Landau levels with both Rashba and Dresselhaus coupling

An electron in the continuum plane has H = ½π² + 0.6(σ_xπ_y − σ_yπ_x) + 0.8(σ_xπ_x − σ_yπ_y) − 0.125σ_z, with π = p + 0.25(−y, x) for a field B = 0.5, Pauli matrices σ and ħ = m = e = 1. With n the Landau index, the parity (−1)ⁿσ_z is conserved. Enclose E, the second Landau level of parity −1.

Bounds, including intermediate ones, are rounded outwards (lower ones down, upper ones up). Relative gaps and percentages come from the printed numbers.

The state (n, σ_z) has energy ½(n + ½) − 0.125σ_z. The Rashba term joins (n, ↑) to (n + 1, ↓), with the squared element 2·0.5·0.6²(n + 1) = 0.36(n + 1). The Dresselhaus term joins (n, ↓) to (n + 1, ↑), with 0.64(n + 1). The sector is a chain with energies aᵢ and bonds bᵢ from i to i + 1:
i | n, spin | aᵢ | bᵢ²
0 | 0, ↓ | 0.375 | 0.64
1 | 1, ↑ | 0.625 | 0.72
2 | 2, ↓ | 1.375 | 1.92
3 | 3, ↑ | 1.625 | 1.44
4 | 4, ↓ | 2.375 | 3.2
5 | 5, ↑ | 2.625 | 2.16
6 | 6, ↓ | 3.375 | 4.48
7 | 7, ↑ | 3.625 | 2.88
8 | 8, ↓ | 4.375 | 5.76
9 | 9, ↑ | 4.625 | 3.6
10 | 10, ↓ | 5.375 | 7.04
11 | 11, ↑ | 5.625 | 4.32
12 | 12, ↓ | 6.375 | 8.32
13 | 13, ↑ | 6.625 | 5.04

Cutting the chain gives upper bounds. For lower bounds, Cauchy–Schwarz trades each bond b of the tail for shifts −w and −b²/w of its two sites. If the tail then stays above ε, there are at most as many levels below ε as negative pivots dᵢ = aᵢ − ε − bᵢ²/dᵢ₊₁.

Keep 6 sites, with w alternating between 1.1 and 1.6 from b₅ on. Site 6 becomes 3.375 − 1.6 − 2.16/1.1 ≥ −0.19, and site 7 becomes 3.625 − 1.1 − 4.48/1.6 ≥ −0.28. Every two sites these rise by 0.35 and 0.20. At ε = −0.28:
  d₅ = 2.905 − 1.1 ≈ 1.805
  d₄ = 2.655 − 3.2/1.805 ≈ 0.88215
  d₃ = 1.905 − 1.44/0.88215 ≈ 0.2726
  d₂ = 1.655 − 1.92/0.2726 ≈ −5.39
  d₁ = 0.905 + 0.72/5.39 ≈ 1.039
  d₀ = 0.655 − 0.64/1.039 ≈ 0.039
With one negative pivot, E ≥ −0.28. The plain cut at ε = −0.12 has
  d₅ = 2.745
  d₄ = 2.495 − 3.2/2.745 ≈ 1.32924
  d₃ = 1.745 − 1.44/1.32924 ≈ 0.6617
  d₂ = 1.495 − 1.92/0.6617 ≈ −1.407
  d₁ = 0.745 + 0.72/1.407 ≈ 1.257
  d₀ = 0.495 − 0.64/1.257 ≈ −0.014
With two negative pivots, E ≤ −0.12.

Keep 12 sites, with w alternating between 0.83 and 1.4 from b₁₁ on. Site 12 becomes 6.375 − 1.4 − 4.32/0.83 ≥ −0.22982, and site 13 becomes 6.625 − 0.83 − 8.32/1.4 ≥ −0.14786. Every two sites these rise by 0.13 and 0.086. At ε = −0.25226:
  d₁₁ = 5.87726 − 0.83 ≈ 5.04726
  d₁₀ = 5.62726 − 7.04/5.04726 ≈ 4.2324
  d₉ = 4.87726 − 3.6/4.2324 ≈ 4.0267
  d₈ = 4.62726 − 5.76/4.0267 ≈ 3.1968
  d₇ = 3.87726 − 2.88/3.1968 ≈ 2.97636
  d₆ = 3.62726 − 4.48/2.97636 ≈ 2.122066
  d₅ = 2.87726 − 2.16/2.122066 ≈ 1.859384
  d₄ = 2.62726 − 3.2/1.859384 ≈ 0.90626
  d₃ = 1.87726 − 1.44/0.90626 ≈ 0.288312
  d₂ = 1.62726 − 1.92/0.288312 ≈ −5.0322
  d₁ = 0.87726 + 0.72/5.0322 ≈ 1.020339
  d₀ = 0.62726 − 0.64/1.020339 ≈ 0.000017
With one negative pivot, E ≥ −0.25226. The plain cut at ε = −0.25210 has
  d₁₁ = 5.8771
  d₁₀ = 5.6271 − 7.04/5.8771 ≈ 4.4292303
  d₉ = 4.8771 − 3.6/4.4292303 ≈ 4.0643177
  d₈ = 4.6271 − 5.76/4.0643177 ≈ 3.20988795
  d₇ = 3.8771 − 2.88/3.20988795 ≈ 2.97987242
  d₆ = 3.6271 − 4.48/2.97987242 ≈ 2.12367993
  d₅ = 2.8771 − 2.16/2.12367993 ≈ 1.85999758
  d₄ = 2.6271 − 3.2/1.85999758 ≈ 0.90666765
  d₃ = 1.8771 − 1.44/0.90666765 ≈ 0.2888664
  d₂ = 1.6271 − 1.92/0.2888664 ≈ −5.01957
  d₁ = 0.8771 + 0.72/5.01957 ≈ 1.020539
  d₀ = 0.6271 − 0.64/1.020539 ≈ −0.000020
With two negative pivots, E ≤ −0.25210.

In exact arithmetic, with gaps relative to the cyclotron energy 0.5:
sites | first w | lower | upper | relative gap | seconds
2 | 0.9 | −0.8 | 1.4 | 4.4 | 0.03
3 | 1.6 | −0.7 | 0.9 | 3.2 | 0.04
4 | 1.2 | −0.53 | 0.22 | 1.5 | 0.03
5 | 2 | −0.33 | 0.03 | 0.72 | 0.03
6 | 1.1 | −0.28 | −0.12 | 0.32 | 0.04
8 | 0.94 | −0.254 | −0.228 | 0.052 | 0.04
10 | 0.88 | −0.2524 | −0.2497 | 0.0054 | 0.04
12 | 0.83 | −0.25226 | −0.25210 | 3.2e-4 | 0.03
15 | 1.4 | −0.2522538 | −0.2522526 | 2.4e-6 | 0.03
18 | 0.79 | −0.2522537523 | −0.2522537498 | 5.0e-9 | 0.04

The eigenstate's weights on sites 0 to 11 are about 0.2540, 0.1562, 0.0044, 0.1025, 0.1798, 0.1664, 0.0798, 0.0404, 0.0114, 0.0040, 8.1e-4 and 2.2e-4 (uncertified). The unrounded weights of all sites give ⟨σ_z⟩ ≈ −0.061. Second-order perturbation theory from site 1 gives 0.625 + 0.64/0.25 − 0.72/0.75 ≈ 2.225, which is above the best upper bound by 495% of 0.5.

The first three levels of each parity:
parity | level | lower | upper
+1 | 1 | −0.73207 | −0.73206
+1 | 2 | −0.23214 | −0.23213
+1 | 3 | 0.22873 | 0.22874
−1 | 1 | −0.73815 | −0.73814
−1 | 2 | −0.25226 | −0.25225
−1 | 3 | 0.25953 | 0.25954
The ground level has parity −1, and the first gap lies between 0.00607 and 0.00609, against 0.25 without spin–orbit coupling.